Onsager's bound for 24 ions in an anisotropic harmonic trap

24 classical point ions move in three dimensions, each of charge q = 1. A pair at distance r has the energy qq′/r, and the trap gives each particle (x² + 2y² + 16z²)/2. Enclose the lowest energy E₀.

Bounds are rounded outwards (lower ones down, upper ones up), and the balanced spring constants down. Gaps come from the printed bounds.

Onsager's idea is to smear each charge over a ball of radius a. By Newton's theorem that can only lower the repulsions, and it adds the self-energy 3q²/(5a). The result is a charged fluid, whose energy is convex in its density, so it can't lie below the fluid's equilibrium.

The fluid. A uniform ellipsoid with charge Q = 24 cancels the trap if its semi-axes have the product 3Q/19 = 72/19 and its depolarizing factors are 1/19, 2/19 and 16/19. The semi-axes X, Y, Z = 4.1267, 2.5498, 0.3602 balance spring constants of 0.9999, 1.9998, 15.9969, just below the true ones, which keeps the bound valid. Its energy is 0.9Q² R_F(X², Y², Z²) = 518.4 × 0.445920 ≈ 231.165, with Carlson's elliptic integral.

Smearing also raises a particle's trap energy by (19/10)qa². The two costs are least at a³ = (3/19)q, when the ball has the fluid's density, and then total 0.9q²/a. So a = 0.5405, and with the unrounded a each particle costs 1.66515. Subtracting 39.964 gives E₀ ≥ 191.20.

The best of 300 numerical descents gives 191.20 ≤ E₀ ≤ 194.27. Smearing adds 1.402 to each of its second moments Σqx², which the table compares with the fluid's.
axis | fluid's edge | farthest particle | fluid's moment | crystal's | smeared crystal's
x | 4.13 | 3.15 | 81.74 | 75.43 | 76.83
y | 2.55 | 1.85 | 31.21 | 27.04 | 28.44
z | 0.36 | 0.00 | 0.6228 | 0 | 1.402

Overlapping balls account for 0.1% of the gap (uncertified, from unrounded values): 26 pairs within 1.08, the closest at 0.95. The rest is the smeared crystal's energy above the fluid's. Relative to the correlation energy, 36.90, by which the crystal undercuts the 231.165 of the fluid, the gap is 8.3%. Other shapes, each at its best size, do no better:
smearing | lower bound | gap
hollow spheres | 189.20 | 14%
Gaussian clouds | 189.84 | 12%

By the virial theorem the trap holds a third of E₀, so in any ground state its energy is between 63.73 and 64.76.